Which operators carry a lower bound: 4 electrons in 4 orbitals of the singlet [CH]C=COC with its C3–H8 bond stretched to 1.25 Å

The singlet C₄H₆O (SMILES [CH]C=COC, with its heavy atoms numbered from the left), with its C3–H8 bond stretched from 1.09 to 1.25 Å. Bond lengths in Å: C1–C2 1.36; C2–C3 1.39. We keep 4 electrons in 4 localized RHF/6-31G orbitals, and freeze the other 34. Filled in the mean field: 1 = σ(C3–H8), 2 = π(C1–C2–C3). Empty: 3 = π*(C2–C3), 4 = σ*(C3–H8).

Let a_p and b_p remove an up and a down electron from orbital p, and E_pq = a_p†a_q + b_p†b_q. Then H = Σ h_pq E_pq + ½ Σ (pq|rs) (E_pq E_rs − δ_qr E_ps) is defined by these rounded integrals, with h_pq = h_qp and (pq|rs) = (qp|rs) = (rs|pq). Any others are set to zero. That can drop small repulsion integrals, apart from their mean field, which we add to h. With that and the rounding, this H is only a model of the active space. Energies are in millihartree.
h11 = −1965, h22 = −1502, h33 = −1280, h44 = −1246, h12 = 58, h13 = −20, h14 = −137, h23 = 145, h24 = 14, h34 = 9
(11|11) = 646, (11|22) = 320, (11|33) = 396, (11|44) = 608, (22|22) = 438, (22|33) = 423, (22|44) = 317, (33|33) = 482, (33|44) = 394, (44|44) = 617
(12|12) = 13, (13|13) = 28, (14|14) = 162, (23|23) = 107, (24|24) = 8, (34|34) = 20
(11|12) = −9, (11|13) = 6, (11|14) = 15, (11|23) = −95, (11|24) = −8, (11|34) = 4, (22|12) = −7, (22|13) = 9, (22|14) = 65, (22|23) = 27, (22|34) = 9, (33|12) = −4, (33|14) = 100, (33|23) = −30, (33|34) = 3, (44|12) = −7, (44|13) = 4, (44|14) = −4, (44|23) = −92, (44|24) = −7, (44|34) = 4
(12|13) = −18, (12|14) = −2, (12|23) = 4, (12|24) = 9, (12|34) = −14, (13|23) = −2, (13|24) = −13, (13|34) = 22, (14|23) = −37, (23|24) = 5, (24|34) = −12

E₀ is the lowest energy of this finite-basis H for 4 electrons with total spin 0. ⟨H⟩ is linear in the moments γ_pq = ⟨E_pq⟩ and Γ(pq|rs) = ⟨E_pq E_rs⟩ − δ_qr γ_ps, the spin-free one- and two-electron reduced density matrices (RDMs). As H is real, we can take the state to be real, with γ_pq = γ_qp and Γ(pq|rs) = Γ(rs|pq) = Γ(qp|sr). Minimizing ⟨H⟩ over all values of the moments that meet a chosen set of necessary conditions is a semidefinite program, and gives a lower bound (the variational 2-RDM method, or bootstrap).

Our operators are the excitations E_pq, the triplet excitations M_pq = √6 b_p†a_q, the singlet pairs S_pq = b_q a_p + b_p a_q, the triplet pairs T_pq = √6 a_q a_p, the hole pairs S† and T†, and c_p = √2 a_p and c†. The square roots only clear fractions. Averaging a state over all directions of its spin leaves γ and Γ unchanged, so we always do so, for trial states too. Then γ and Γ determine the averages of our operators' products. Normal ordering gives
⟨E_pq†E_rs⟩ = δ_pr γ_qs + Γ(qp|rs)
⟨M_pq†M_rs⟩ = 3δ_pr γ_qs − Γ(qp|rs) − 2Γ(qs|rp)
⟨S_pq†S_rs⟩ = Γ(pr|qs) + Γ(ps|qr)
⟨T_pq†T_rs⟩ = Γ(pr|qs) − Γ(ps|qr)
For holes, add 2δ_pq w_rs + 2δ_rs w_pq − δ_ps w_rq − δ_rq w_ps to each Γ(pq|rs), where w = δ − γ.

The N-representability conditions that we impose are:
- Sum rules, two for the number of electrons and one for the total spin: R = Σ γ_pp − 4, R_pq = Σ_r Γ(pq|rr) − 3γ_pq and V_pq = Σ_r Γ(pr|rq) are zero.
- Box bounds: 0 ≤ γ_pp ≤ 2, 0 ≤ Γ(pp|qq) ≤ 4, and any other γ is within ±1 and Γ within ±2.
- ⟨A†A⟩ ≥ 0 for each single operator A above.
- The square O†O has ⟨O†O⟩ ≥ 0 for every real combination O of the operators in a chosen basis, so that their moment matrix ⟨A†B⟩ is positive semidefinite. It has a block for each type of operator, and the constant 1 counts as type E. Complete blocks give the P (S, T), Q (S†, T†) and G (E, M) conditions.

This H is small enough to diagonalize, so we do that first. To make a trial state, we take the main kets of the exact lowest state, and optimize and round their amplitudes. This trial state, which we don't normalize, gives an upper bound. In its kets, pq creates the singlet pair a_p†b_q† + a_q†b_p†, and pp creates a_p†b_p†.
ψ = 200|11 22⟩ − 28|11 33⟩ − 22|22 44⟩ − 4|11 23⟩ − 4|12 34⟩ − 3|22 33⟩ + 3|33 44⟩ + 2|14 23⟩ + |14 33⟩
Its energy is U ≈ −4632.480, and its correlation energy, counted from its first ket, is 36. The orbitals hold 1.97, 1.96, 0.04 and 0.03 electrons. By the gap we mean U minus the lower bound, and by a gain or loss a rise or fall of the lower bound. We also use E₀ to judge our progress and decide when to stop.

We start with all 73 operators in the basis. The bound is then −4634.544, and the gap is 2.064. Adding the T1 and T2 conditions as well, ⟨O†O + OO†⟩ ≥ 0 for every cubic O, would leave 0.270. The question is which of our operators the bound needs, if we let the gap grow to a limit of about 17.6. Choices are made before rounding, and ties or very near ties are broken arbitrarily. Gains, losses and computed bounds follow from the rounded gaps, so a very small gain or loss shows as zero. Moments, matrix entries, weights and other diagnostics are each rounded from unrounded values, so they can disagree in the last digits, or show as zero when small. Numbers are computed in floating point unless they are called proved. Proved bounds are rounded outwards, and the windows between them come from the printed numbers, as do percentages. By the minimizer we mean the optimal moments, taken near their analytic centre if they aren't unique.

Leaving aside the smallest blocks:
block | operators | gap without it | gap with no other block
E | 17 | 33.2 | 34.8
M | 16 | 5.06 | 41.2
S | 10 | 2.772 | 479
S† | 10 | 2.780 | 445
T | 6 | 2.064 | 3228
T† | 6 | 2.064 | 3228

The dual solution is a certificate: it writes ⟨H⟩ as the bound plus nonnegative terms, such as weighted squares. A term's slack is its value in ψ, so the slacks add up to the gap and show where the bound, or ψ, falls short. In a tight certificate, an operator's square can therefore have a large weight only if the operator nearly annihilates ψ. A certificate's split into squares isn't unique, so squares that we quote in different places can come from different splits.

These are some of the certificate's main squares:
weight | operator | slack
332 | E14 + 0.31 E33 + 0.24 E22 − 0.52 + … | 0.17
167 | E22 + 0.97 E33 + 0.62 E23 − 2 + … | 0.24
116 | S11† + 0.12 S44† + 0.11 S14† + 0.08 S22† + … | 0.15
45 | M23 − 0.24 M22 − 0.21 M14 + 0.15 M11 + … | 0.10
39 | S33 − 0.5 S23 + 0.25 S44 + 0.25 S14 + … | 0.05
The sum E22 + E33 counts the electrons in π(C1–C2–C3) and π*(C2–C3) together, and that number fluctuates much less than its parts: its variance is 0.00087 in ψ, against 0.079 for E33 alone.
The sum E22 + E33 counts the electrons in π(C1–C2–C3) and π*(C2–C3) together, and that number fluctuates much less than its parts: its variance is 0.00087 in ψ, against 0.078 for E22 alone.
To see why S11† and S44† go together, note that S11†|22 44⟩ = S44†|11 22⟩. These kets have amplitudes −22 and 200 in ψ, so they cancel in S11† + 0.11 S44†. Its square averages to 0.00092 in ψ, against 0.048 for S11† alone.

Losses from leaving out sum rules instead: the R_pp → 0.000; the other R_pq → 0.000; the spin rules → 0.098; all but R → 0.174.

We first remove the whole of blocks T, c and c†, which leaves a gap of 2.064. We then try removing each operator in turn, and drop E11, E44, M12, M13, M21, M24, M42, M43, M44, S12, S13, S24, S13†, S24†, T12†, T13†, T24† and T34†, which add little. That leaves a gap of 2.140. From here we remove one operator at a time. Removing an operator is like adding an infinite ε to its diagonal entry in the moment matrix. As ε grows, the bound falls at the rate Z, the operator's diagonal entry in the certificate's Gram matrix. But Z shrinks as other operators take over, at first over the range r = −Z/(dZ/dε). So Zr is a rough guide to the loss. It is usually too low, and far too low if the others can't take over fully. One extra solve gives Z and r for every operator, from the interior-point solver's Hessian on the central path at a barrier weight of gap/200. The first time, we try every removal by solving again. After that we try the four with the least Zr, five at random, and those that lost least when last tried. We take the one that loses least, and the tables show it with a random sample of the others that we tried.

Next we remove these, with the gap after each: S14† → 2.161; M34 → 2.179; E31 → 2.205.

With 38 operators left, the gap is 2.205. We try 11 removals, and show 7.
operator | Z | r | Zr | loss
E13 | 5.2 | 0.0049 | 0.025 | 2.17
E42 | 0.036 | 1.5 | 0.054 | 0.109
M14 | 36 | 0.0033 | 0.12 | 1.31
M31 | 0.010 | 4.5 | 0.045 | 0.065
S23 | 27 | 0.0067 | 0.18 | 0.643
S33 | 24 | 0.0040 | 0.10 | 0.92
S33† | 0.78 | 0.16 | 0.12 | 1.25
We remove M31, which moves an electron from σ(C3–H8) to π*(C2–C3) and flips its spin.
The new minimizer has Γ(33|33) = 0.044 (0.039 in ψ) and γ13 = −0.030 (0.000 in ψ; coefficient −40 in ⟨H⟩, counting every term with this moment). For A = M33, B = M11, C = M31 and D = M32,
⟨A†A⟩ = 3γ33 − 3Γ(33|33) = 0.0051
⟨A†B⟩ = −Γ(11|33) − 2Γ(13|31) = 0.0030, ⟨B†B⟩ = 3γ11 − 3Γ(11|11) = 0.0036
⟨A†C⟩ = 3γ13 − 3Γ(13|33) = −0.097, ⟨B†C⟩ = −3Γ(11|13) = 0.099, ⟨C†C⟩ = 3γ11 − 2Γ(11|33) − Γ(13|31) = 5.79
⟨A†D⟩ = 3γ23 − 3Γ(23|33) = −0.12, ⟨B†D⟩ = −Γ(11|23) − 2Γ(12|31) = 0.00, ⟨C†D⟩ = 3γ12 − 2Γ(12|33) − Γ(13|32) = −0.01, ⟨D†D⟩ = 3γ22 − 2Γ(22|33) − Γ(23|32) = 5.86
So O = A − 0.9B + 0.03C + 0.02D has ⟨O†O⟩ = −0.0058, against 0.016 in ψ.

With 37 operators left, the gap is 2.270. We try 10 removals, and show 8.
operator | Z | r | Zr | loss
E13 | 7.1 | 0.0041 | 0.029 | 25.07
E24 | 10 | 0.011 | 0.11 | 2.59
E42 | 0.029 | 1.4 | 0.041 | 0.077
M22 | 15 | 0.0039 | 0.059 | 0.078
S22 | 0.40 | 0.18 | 0.072 | 0.443
S23† | 8.1 | 0.0027 | 0.022 | 0.114
T14† | 10 | 0.0043 | 0.043 | 0.230
T23† | 45 | 0.0014 | 0.063 | 0.230
We remove E42, which moves an electron from π(C1–C2–C3) to σ*(C3–H8).
The new minimizer has Γ(12|34) = 0.031 (0.024 in ψ; coefficient −28 in ⟨H⟩) and Γ(34|43) = −0.005 (0.002 in ψ; coefficient 20 in ⟨H⟩). For A = E12, B = E43, C = E24 and D = E42,
⟨A†A⟩ = γ22 + Γ(12|21) = 0.0256
⟨A†B⟩ = Γ(12|34) = 0.03119, ⟨B†B⟩ = γ33 + Γ(34|43) = 0.0406
⟨A†C⟩ = Γ(12|42) = −0.00245, ⟨B†C⟩ = Γ(24|34) = −0.00018, ⟨C†C⟩ = γ44 + Γ(24|42) = 0.0051
⟨A†D⟩ = Γ(12|24) = 0.008, ⟨B†D⟩ = γ23 + Γ(24|43) = −0.038, ⟨C†D⟩ = Γ(24|24) = 0.043, ⟨D†D⟩ = γ22 + Γ(24|42) = 1.93
So O = A − 0.8B + 0.7C − 0.03D has ⟨O†O⟩ = −0.0014, against 0.018 in ψ.

With 36 operators left, the gap is 2.347. We try 14 removals, and show 7.
operator | Z | r | Zr | loss
E21 | 20 | 0.012 | 0.24 | 0.67
M22 | 15 | 0.0040 | 0.060 | 0.099
M33 | 22 | 0.0083 | 0.18 | 0.305
S34 | 6.5 | 0.024 | 0.16 | 0.92
S22† | 26 | 0.0026 | 0.068 | 0.76
S34† | 0.28 | 1.3 | 0.36 | 0.75
S44† | 1.5 | 0.56 | 0.84 | 0.92
We remove M22, which flips the spin in π(C1–C2–C3).
The new minimizer has this moment matrix. For A = M22 and B = M11,
⟨A†A⟩ = 3γ22 − 3Γ(22|22) = 0.003
⟨A†B⟩ = −Γ(11|22) − 2Γ(12|21) = −0.0085, ⟨B†B⟩ = 3γ11 − 3Γ(11|11) = 0.005
So O = A + 0.9B has ⟨O†O⟩ = −0.0083, against 0.0046 in ψ.

With 35 operators left, the gap is 2.446. We try 8 removals.
operator | Z | r | Zr | loss
E13 | 11 | 0.0043 | 0.047 | 25.45
E34 | 25 | 0.0076 | 0.19 | 0.66
S34 | 6.0 | 0.038 | 0.23 | 1.07
S22† | 15 | 0.0041 | 0.062 | 0.81
S23† | 14 | 0.0025 | 0.035 | 0.097
S33† | 0.46 | 0.34 | 0.16 | 1.36
T14† | 8.4 | 0.0058 | 0.049 | 0.160
T23† | 43 | 0.0019 | 0.082 | 0.160
We remove S23†, which puts a singlet pair into π(C1–C2–C3) and π*(C2–C3).
The new minimizer has Γ(12|13) = 0.003 (−0.001 in ψ; coefficient −36 in ⟨H⟩) and Γ(14|14) = −0.233 (−0.216 in ψ; coefficient 162 in ⟨H⟩). For A = S11†, B = S23†, C = S44† and D = S33†,
⟨A†A⟩ = 4 − 4γ11 + 2Γ(11|11) = 0.0590
⟨A†B⟩ = 2Γ(12|13) = 0.0063, ⟨B†B⟩ = 2 − γ22 − γ33 + Γ(22|33) + Γ(23|32) = 0.004
⟨A†C⟩ = 2Γ(14|14) = −0.466, ⟨B†C⟩ = 2Γ(24|34) = −0.001, ⟨C†C⟩ = 4 − 4γ44 + 2Γ(44|44) = 3.94
⟨A†D⟩ = 2Γ(13|13) = −0.112, ⟨B†D⟩ = −2γ23 + 2Γ(23|33) = 0.09, ⟨C†D⟩ = 2Γ(34|34) = 0.00, ⟨D†D⟩ = 4 − 4γ33 + 2Γ(33|33) = 3.90
So O = A − 0.9B + 0.1C + 0.05D has ⟨O†O⟩ = −0.012, against 0.0042 in ψ.

With 34 operators left, the gap is 2.543. We try 10 removals, and show 6.
operator | Z | r | Zr | loss
E43 | 11 | 0.018 | 0.20 | 0.73
M33 | 21 | 0.018 | 0.38 | 0.83
S11 | 0.42 | 0.60 | 0.25 | 0.81
S14 | 50 | 0.0063 | 0.32 | 0.79
S22 | 0.46 | 0.22 | 0.10 | 0.52
T14† | 8.1 | 0.0075 | 0.061 | 0.179
We remove T14†, which puts a triplet pair into σ(C3–H8) and σ*(C3–H8).
The new minimizer has γ33 = 0.047 (0.042 in ψ) and Γ(12|43) = 0.008 (0.001 in ψ; coefficient −28 in ⟨H⟩). For A = T23† and B = T14†,
⟨A†A⟩ = 6 − 3γ22 − 3γ33 + Γ(22|33) − Γ(23|32) = 0
⟨A†B⟩ = Γ(12|43) − Γ(13|42) = 0.013, ⟨B†B⟩ = 6 − 3γ11 − 3γ44 + Γ(11|44) − Γ(14|41) = 0.003
So O = A − 0.9B has ⟨O†O⟩ = −0.021, against 0.0021 in ψ.

Next we remove these, with the gap after each: T23† → 2.722; S12† → 3.17.

With 31 operators left, the gap is 3.17. We try 13 removals, and show 8.
operator | Z | r | Zr | loss
E24 | 35 | 0.012 | 0.42 | 38.9
E41 | 4.6 | 0.87 | 4.0 | 11.12
E43 | 14 | 0.030 | 0.42 | 1.02
S11 | 0.44 | 0.51 | 0.22 | 0.64
S22 | 0.38 | 0.17 | 0.065 | 0.51
S33 | 19 | 0.0048 | 0.091 | 1.16
S22† | 6.3 | 0.0045 | 0.028 | 0.85
S34† | 0.080 | 4.5 | 0.36 | 0.48
We remove S34†, which puts a singlet pair into π*(C2–C3) and σ*(C3–H8).
The new minimizer has Γ(13|14) = 0.09 (0.00 in ψ; coefficient 0 in ⟨H⟩) and Γ(14|14) = −0.239 (−0.216 in ψ; coefficient 162 in ⟨H⟩). For A = S11†, B = S44† and C = S34†,
⟨A†A⟩ = 4 − 4γ11 + 2Γ(11|11) = 0.065
⟨A†B⟩ = 2Γ(14|14) = −0.478, ⟨B†B⟩ = 4 − 4γ44 + 2Γ(44|44) = 3.93
⟨A†C⟩ = 2Γ(13|14) = 0.172, ⟨B†C⟩ = −2γ34 + 2Γ(34|44) = 0.00, ⟨C†C⟩ = 2 − γ33 − γ44 + Γ(33|44) + Γ(34|43) = 1.93
So O = A + 0.12B − 0.1C has ⟨O†O⟩ = −0.0082, against 0.021 in ψ.

With 30 operators left, the gap is 3.65. We try 10 removals, and show 5.
operator | Z | r | Zr | loss
1 | 712 | 0.0048 | 3.4 | 71.1
M41 | 0.94 | 0.53 | 0.50 | 4.56
S11 | 0.43 | 0.45 | 0.19 | 0.41
S44 | 23 | 0.0056 | 0.13 | 1.91
S22† | 7.5 | 0.0045 | 0.034 | 0.73
We remove S11, which takes a singlet pair from σ(C3–H8).
The new minimizer has Γ(13|13) = −0.101 (−0.03 in ψ; coefficient 28 in ⟨H⟩), Γ(34|34) = −0.003 (0.003 in ψ; coefficient 20 in ⟨H⟩), Γ(11|11) = 1.97, Γ(12|12) = 0.02, Γ(14|14) = −0.237, Γ(22|22) = 1.95, Γ(23|23) = −0.29, Γ(24|24) = −0.02, Γ(33|33) = 0.044 and Γ(44|44) = 0.025. For O = S33 + S44 + 0.2 S11 + 0.1 S22,
⟨O†O⟩ = 2Γ(33|33) + 2Γ(44|44) + 0.08Γ(11|11) + 0.02Γ(22|22) + 4Γ(34|34) + 0.8Γ(13|13) + 0.4Γ(23|23) + 0.8Γ(14|14) + 0.4Γ(24|24) + 0.08Γ(12|12) = 0.335 (diagonal) − 0.405 (cross terms) = −0.070, against 0.029 in ψ.

With 29 operators left, the gap is 4.06. We try 10 removals, and show 7.
operator | Z | r | Zr | loss
E43 | 10 | 0.013 | 0.13 | 0.64
M14 | 59 | 0.042 | 2.5 | 3.72
M33 | 6.1 | 0.038 | 0.23 | 0.61
S14 | 38 | 0.0061 | 0.23 | 1.15
S22 | 0.23 | 0.29 | 0.067 | 0.53
S33 | 11 | 0.0064 | 0.070 | 0.63
S22† | 11 | 0.0057 | 0.063 | 1.47
We remove S22, which takes a singlet pair from π(C1–C2–C3).
The new minimizer has Γ(23|24) = −0.10 (0.00 in ψ; coefficient 10 in ⟨H⟩), Γ(33|34) = −0.010 (0.000 in ψ; coefficient 6 in ⟨H⟩), Γ(22|22) = 1.95, Γ(23|23) = −0.29, Γ(33|33) = 0.042, Γ(33|44) = 0.02 and Γ(34|43) = 0.00. For O = S33 + S34 + 0.2 S22,
⟨O†O⟩ = 2Γ(33|33) + [Γ(33|44) + Γ(34|43)] + 0.08Γ(22|22) + 4Γ(33|34) + 0.8Γ(23|23) + 0.8Γ(23|24) = 0.084 + 0.020 + 0.156 − 0.040 − 0.232 − 0.080 = −0.092, against 0.020 in ψ.

With 28 operators left, the gap is 4.59. We try 10 removals, and show 8.
operator | Z | r | Zr | loss
E12 | 35 | 0.011 | 0.39 | 52.1
E21 | 35 | 0.017 | 0.60 | 85.9
E43 | 9.3 | 0.012 | 0.11 | 0.61
M14 | 62 | 0.050 | 3.1 | 4.14
M33 | 6.0 | 0.050 | 0.30 | 0.64
M41 | 1.1 | 2.2 | 2.4 | 5.95
S14 | 41 | 0.0064 | 0.26 | 0.95
S33 | 2.7 | 0.085 | 0.23 | 0.27
We remove S33, which takes a singlet pair from π*(C2–C3).
The new minimizer has Γ(33|34) = −0.020 (0.000 in ψ; coefficient 6 in ⟨H⟩), Γ(34|44) = −0.012 (0.000 in ψ; coefficient 8 in ⟨H⟩), Γ(34|34) = −0.009 (0.003 in ψ; coefficient 20 in ⟨H⟩), Γ(33|33) = 0.044, Γ(33|44) = 0.011, Γ(34|43) = 0.000 and Γ(44|44) = 0.025. For O = S34 + 0.5 S33 + 0.5 S44,
⟨O†O⟩ = [Γ(33|44) + Γ(34|43)] + 0.5Γ(33|33) + 0.5Γ(44|44) + 2Γ(33|34) + 2Γ(34|44) + Γ(34|34) = 0.011 + 0.022 + 0.013 − 0.040 − 0.024 − 0.009 = −0.027, against 0.040 in ψ.

With 27 operators left, the gap is 4.86. We try 8 removals, and show 5.
operator | Z | r | Zr | loss
E41 | 4.7 | 0.94 | 4.4 | 11.42
E43 | 12 | 0.020 | 0.24 | 28.6
M11 | 35 | 0.0069 | 0.24 | 12.22
M23 | 40 | 0.051 | 2.0 | 3.48
S23 | 10 | 0.011 | 0.11 | 0.30
We remove S23, which takes a singlet pair from π(C1–C2–C3) and π*(C2–C3).
The new minimizer has Γ(12|43) = 0.020 (0.001 in ψ; coefficient −28 in ⟨H⟩), Γ(11|44) = 0.001, Γ(13|42) = −0.003, Γ(14|41) = 0.001, Γ(22|33) = 0.008 and Γ(23|32) = −0.002. For O = S14 − 0.9 S23,
⟨O†O⟩ = [Γ(11|44) + Γ(14|41)] + 0.81[Γ(22|33) + Γ(23|32)] − 1.8[Γ(12|43) + Γ(13|42)] = 0.002 + 0.005 − 0.031 = −0.024, against 0.0052 in ψ.

With 26 operators left, the gap is 5.16. We try 10 removals, and show 5.
operator | Z | r | Zr | loss
E12 | 40 | 0.012 | 0.48 | 52.3
E13 | 33 | 0.022 | 0.73 | 244.8
S14 | 35 | 0.0045 | 0.16 | 0.39
S33† | 1.1 | 1.3 | 1.4 | 54.9
S44† | 1.6 | 1.5 | 2.4 | 19.78
We remove S14, which takes a singlet pair from σ(C3–H8) and σ*(C3–H8). That makes E14 matter more: its loss rises from 36.3 to 56.5.
The new minimizer has Γ(13|44) = 0.031 (0.000 in ψ; coefficient 8 in ⟨H⟩), Γ(11|44) = 0.001, Γ(14|41) = 0.001, Γ(14|43) = 0.004, Γ(33|44) = 0.017 and Γ(34|43) = 0.001. For O = S14 − 0.8 S34,
⟨O†O⟩ = [Γ(11|44) + Γ(14|41)] + 0.64[Γ(33|44) + Γ(34|43)] − 1.6[Γ(13|44) + Γ(14|43)] = 0.002 + 0.012 − 0.056 = −0.042, against 0.0066 in ψ.

With 25 operators left, the gap is 5.55. We try 11 removals, and show 7.
operator | Z | r | Zr | loss
E34 | 46 | 0.036 | 1.7 | 117.2
E41 | 5.2 | 1.2 | 6.2 | 11.58
M11 | 36 | 0.0077 | 0.28 | 88.0
M33 | 7.5 | 0.072 | 0.54 | 0.85
M41 | 1.0 | 2.3 | 2.3 | 5.62
S34 | 5.5 | 0.055 | 0.30 | 1.01
S44 | 2.9 | 0.087 | 0.25 | 1.01
We remove M33, which flips the spin in π*(C2–C3).
The new minimizer has Γ(23|33) = 0.022 (0.006 in ψ; coefficient −60 in ⟨H⟩) and Γ(33|33) = 0.051 (0.039 in ψ). For A = M23, B = M33 and C = M32,
⟨A†A⟩ = 3γ33 − 2Γ(22|33) − Γ(23|32) = 0.153
⟨A†B⟩ = −3Γ(23|33) = −0.066, ⟨B†B⟩ = 3γ33 − 3Γ(33|33) = 0.017
⟨A†C⟩ = −3Γ(23|23) = 0.93, ⟨B†C⟩ = 3γ23 − 3Γ(23|33) = −0.14, ⟨C†C⟩ = 3γ22 − 2Γ(22|33) − Γ(23|32) = 5.82
So O = A + 0.9B − 0.1C has ⟨O†O⟩ = −0.055, against 0.010 in ψ.

With 24 operators left, the gap is 6.40. We try 9 removals, and show 7.
operator | Z | r | Zr | loss
E43 | 11 | 0.029 | 0.32 | 77.1
M23 | 23 | 0.043 | 1.0 | 3.01
M32 | 0.83 | 1.7 | 1.4 | 7.94
M41 | 1.0 | 2.4 | 2.4 | 5.78
S34 | 4.3 | 0.058 | 0.25 | 0.65
S44 | 2.2 | 0.095 | 0.21 | 0.65
S22† | 24 | 0.026 | 0.62 | 16.72
We remove S34, which takes a singlet pair from π*(C2–C3) and σ*(C3–H8).

Next we remove S44, which leaves a gap of 7.05.

With 22 operators left, the gap is 7.05. We try 10 removals, and show 8.
operator | Z | r | Zr | loss
E12 | 28 | 0.012 | 0.34 | 54.9
E33 | 215 | 0.14 | 30 | 264.7
E34 | 50 | 0.024 | 1.2 | 126.9
E43 | 18 | 0.028 | 0.50 | 83.4
M11 | 30 | 0.0039 | 0.12 | 87.9
M23 | 27 | 0.048 | 1.3 | 2.67
S11† | 74 | 0.049 | 3.6 | 55.0
S22† | 15 | 0.018 | 0.27 | 17.66
We remove M23, which moves an electron from π*(C2–C3) to π(C1–C2–C3) and flips its spin. That makes M14 matter more: its loss rises from 10.24 to 56.6.

Every removal that we try now would take the gap past our limit, so we stop. A check of all the removals shows that the cheapest, of M41, would raise it to 17.75. We end with these 21 operators, for which the bound is −4642.20 and the gap is 9.72:
Block E: all but E11, E31, E42 and E44
Block M: M11, M14, M32, M41
Block S†: S11†, S22†, S33†, S44†

Losses don't add. Two operators that can stand in for each other lose more together than the sum, and two that need each other lose less. We try a random 40 of the 150 pairs that share an orbital or a block. These are the three that lose most relative to the sum, the two that lose least, and three more at random:
A | B | without A | without B | without both
E12 | E21 | 56.5 | 89.7 | 363
E14 | E41 | 154.7 | 11.93 | 469
E21 | E33 | 89.7 | 300 | 649
E21 | M41 | 89.7 | 8.03 | 97.6
E22 | E23 | 395 | 239.8 | 468
E23 | E33 | 239.8 | 300 | 414
E24 | M41 | 243.6 | 8.03 | 251.8
S22† | S44† | 27.5 | 18.96 | 31.6

For comparison, a greedy search upwards from an empty basis picks these, with the gap after each: M14, M22, M23 and M33 → 1910; M41 → 1544; M32 → 1361; M12, M21 and M34 → 930; M13 → 703; M24 → 456; M42 → 300; M11 → 168.5; M31 → 91.0; M43 → 41.2; E14, E23, E32 and E41 → 24.00; S22† and S33† → 16.15.

For a proof in whole numbers, we take the conditions that we chose, and leave out operators or split blocks wherever that loses little. We then search for whole numbers near their sum-of-squares certificate for 10⟨H⟩, by lattice reduction and simulated annealing, having found nothing good enough for 2⟨H⟩ or 4⟨H⟩. Each Gram matrix Z below is given by its lower triangle. It is positive semidefinite, since in Gaussian elimination every pivot is positive, and so Σ Z_AB ⟨A†B⟩ ≥ 0.

1: 10144
E33: −5015 2660
E22: −5108 2515 2573
E14: −1485 1031 742 2343
E23: −2217 663 1146 −341 1975
E24: −138 80 70 20 50 742
E21: −829 468 413 −13 11 0 411
E13: −91 −60 50 0 0 −130 −180 367
E34: −530 253 266 −20 13 0 −209 220 341
E12: 786 −438 −393 −29 28 90 −219 0 22 215
E43: 437 −263 −216 0 −7 −120 −162 130 82 53 112
E32: −316 77 164 −160 339 50 12 −20 −3 9 −13 66
E41: −80 99 38 300 −145 0 −1 0 0 −7 0 −37 44
Pivots: 10144, 181, 0.29, 1202, 349, 730, 288, 33, 21, 7.9, 5.3, 0.15, 0.11

M14: 969
M11: −65 751
M41: −116 2 14
M32: 65 30 −8 6
Pivots: 969, 747, 0.07, 0.03

S11†: 659
S22†: 142 539
S33†: 70 98 21
S44†: 81 20 9 10
Pivots: 659, 508, 0.04, 0.02

Single squares, with |O|² = O†O: 307|M44|²
Sum rules: −7842 R + 3974 R11 − 140 R12 + 80 R13 − 260 R14 − 774 R22 − 1840 R23 − 160 R24 − 14 R33 + 80 R34 + 3944 R44 + 191 V11 − 40 V12 + 40 V13 + 180 V14 − 687 V22 − 240 V23 + 20 V24 − 278 V33 + 25 V44
Subtract the averages of all these from 10⟨H⟩. For example, these coefficients of 10⟨H⟩ split as follows:
γ23: 2900 = −2620 (E) + 5520 (sum rules)
Γ(11|23): −1900 = −60 (M) − 1840 (sum rules)
Γ(12|21): 130 = 626 (E) − 496 (sum rules)
Γ(14|14): 1620 = 600 (E) + 696 (M) + 324 (S†)
Γ(14|23): −740 = −610 (E) − 130 (M)
Γ(22|23): 540 = 2620 (E) − 2080 (sum rules)
Γ(23|23): 1070 = 678 (E) + 392 (S†)
The remainder is −46428 + 2Γ(11|14) + 128Γ(11|44) + 10Γ(33|44) + 17Γ(44|44), which by the box bounds is at least −46432.
So E₀ ≥ −46432/10. The computed bound was −4642.20, so this shorter proof gives up 1.00.

With the trial state, we have proved −4643.20 ≤ E₀ ≤ −4632.47, a window of 10.73, or 30% of ψ's correlation energy. Our earlier diagonalization gave E₀ ≈ −4632.74, so the lower bound is off by 10.46 and the upper by 0.27.